Second-order bounds on the dipole moment μ_z of phenylacetylene

Phenylacetylene, C₈H₆, is the planar ring C(CCH)–CH–CH–CH–CH–CH, numbered 1 to 6 in that order, with C7–C8 on C1. The ring atoms lie on a circle in the yz plane, with z pointing from its centre to C1 and numbers increasing from +z towards +y, and outside bonds are radial. Its bonds, and their symmetric copies, are C1–C2 = 1.41, C2–C3 = 1.40, C3–C4 = 1.40, C1–C7 = 1.43, C7–C8 = 1.21 and C–H = 1.09 Å. Ĥ is the Coulomb Hamiltonian of 8 π electrons (46 more are frozen) in 8 orbitals: π₁² π₂² π₃² π₄² of Hartree–Fock (RHF) in cc-pVDZ, and the 4 virtual π combinations closest to the STO-3G space. Its rounded integrals define a finite-basis problem, not the continuum one. Energies are in Eh, with totals counted from E(RHF) = −306.400 Eh. The Fock levels are π₁ −0.520 (24% on C1), π₂ −0.425 (34% on C7), π₃ −0.343, π₄ −0.317, π₅ 0.192, π₆ 0.232, π₇ 0.373 (28% on C7) and π₈ 0.489 (24% on C1). Percentages are uncertified weights of orbitals on atoms and, below, of vectors in excitations i → a of the RHF determinant (only the largest are listed).

ψ is the lowest of 924 ¹A₁ states (in C₂v), and A is the dipole moment μ_z, Σqz over all charges q, about the centre of nuclear charge (in D). Operators are projected on these states. Enclose ⟨A⟩ in ψ with a width quadratic in the error of the trial states φ: the normalized Møller–Plesset wavefunctions through a given order. A sharp floor under the second level may be used. Bounds are rounded outwards. Widths are taken from the printed bounds; other table entries, intermediate steps and diagnostics use unrounded values.

As exceptions, shares of the width and ratios quoted in the text come from the printed numbers. The bound s on the sine of φ's angle to ψ is rounded up.

The one-electron matrix of A has the rounded eigenvalues −15.6, −9.8, −2.8, 0.5, 0.6, 7.2, 7.3, 10.7, and the frozen electrons add 1.7. Filling the unrounded ones from either end with 4 pairs gives A₋ = −54 ≤ A ≤ A₊ = 54. The second ¹A₁ level (22% π₂ → π₅), rounded down, is β = 0.256. A verified Cholesky factorization of Ĥ − β plus a rank-one term proves that only ψ lies below it (this step needs the whole matrix, and is not timed below). Let E and a be the means in φ, r = (Ĥ − E)φ, σ = ‖r‖ and f = (A − a)φ. By Temple and Eckart, the sine of φ's angle to ψ is at most s = σ/√(σ² + (β − E)²).

For x ⊥ φ, subtracting [Ĥ, |x⟩⟨φ| − |φ⟩⟨x|] from A leaves ⟨A⟩ unchanged since ψ is an eigenstate (the hypervirial theorem). In φ, the mean becomes a′ = a − 2⟨r, x⟩ and the spread ρ = ‖f − Kx‖, where K is Ĥ − E projected off φ. Splitting ψ along and across φ then puts ⟨A⟩ between a′ ∓ 2sρ + s²(A∓ − a′ ∓ 2σ‖x‖), and solving Kx ≈ f removes the term linear in s.

Order 4 has E = −0.0883 and σ = 0.02345, so s = 0.02345/√(0.02345² + 0.3443²) ≈ 0.0680. It has a = −0.631, ‖f‖ = 7.320 and ⟨r, f⟩ = −0.00409. On f, K has mean 0.40625 and root mean square 0.41351, so the best multiple is x = (0.40625/0.41351²) f = 2.38 f, with ρ = 7.320×√(1 − (0.40625/0.41351)²) ≈ 1.37. With x minimizing ρ among m vectors f, Kf, …:
m | ms | ρ | ‖x‖ | a′ | 2sρ | lower | upper
0 | – | 7.32 | 0 | −0.631 | 0.995 | −1.9 | 0.7
1 | 12 | 1.37 | 17.4 | −0.611 | 0.186 | −1.05 | −0.17
2 | 32 | 0.555 | 18.3 | −0.605 | 0.0754 | −0.94 | −0.27
4 | 55 | 0.160 | 18.6 | −0.602 | 0.0217 | −0.88 | −0.32
8 | 79 | 0.0157 | 18.6 | −0.601 | 0.00213 | −0.86 | −0.34
16 | 120 | 9.10×10⁻⁵ | 18.6 | −0.601 | 1.24×10⁻⁵ | −0.86 | −0.34

At m = 4 the bounds are −0.602 − 0.0217 − 0.00462×(53.4 + 0.87) and −0.602 + 0.0217 + 0.00462×(54.6 + 0.87). The two terms in ρ are then 7.8% of the width, against 77% at m = 0. The last x is 63% π₄ → π₅ and 21% π₃ → π₆, and its largest contributions to a′ − a are 0.0071 (π₄ → π₅), 0.0030 (π₃ π₄ → π₅ π₆) and 0.0026 (π₃² → π₅²).

Diagonalization gives −0.6014, from which these errors are counted. Each row uses the first m within 15% of its best width, and the last column divides its width by 0.117, the distance from RHF's −0.718 to the uncertified true −0.601 (A₋ or A₊ marks a bound no better than that):
φ | dimension | σ | s | error of a | of the last a′ | width at m = 0 | m used | lower | upper | relative width
RHF | 1 | 0.266 | 0.720 | −0.12 | 0.049 | 82 | 0 | −41 | 41 | 700
order 1 | 87 | 0.119 | 0.344 | −0.11 | 0.0068 | 25 | 2 | −9 | 8 | 150
order 2 | 625 | 0.0666 | 0.193 | −0.079 | 0.0022 | 10 | 2 | −3.1 | 1.9 | 43
order 3 | 913 | 0.0395 | 0.115 | −0.050 | 0.00082 | 4.9 | 4 | −1.4 | 0.2 | 14
order 4 | 924 | 0.0234 | 0.0680 | −0.029 | 0.00025 | 2.6 | 4 | −0.88 | −0.32 | 4.8
order 6 | 924 | 0.00778 | 0.0226 | −0.0076 | 4.0×10⁻⁶ | 0.72 | 8 | −0.630 | −0.572 | 0.50
order 8 | 924 | 0.00228 | 0.00663 | −0.00088 | −1.4×10⁻⁶ | 0.21 | 8 | −0.6039 | −0.5988 | 0.044

For RHF the commutator gains less than 15%. From order 1 to order 8, s falls 52-fold, the plain width 120-fold and the corrected one 3300-fold. The RHF value, −0.71789, is first excluded by order 6, and order 8 proves that correlation in this space raises ⟨A⟩ by 0.1139 to 0.1191 D. ⟨A⟩ is negative, as order 4 is the first to prove. Of the uncertified shift, 0.117, changes of occupation (chiefly π₂ −0.050, π₃ −0.078, π₄ −0.082, π₅ +0.087 and π₆ +0.078) supply 0.135. The other −0.018 is off-diagonal, A_pq times the density matrix, with its largest terms from π₂–π₄ (2×7.96×(−0.00626) ≈ −0.10), π₄–π₅ (2×4.78×0.00922 ≈ 0.088) and π₇–π₈ (2×7.41×(−0.00340) ≈ −0.050).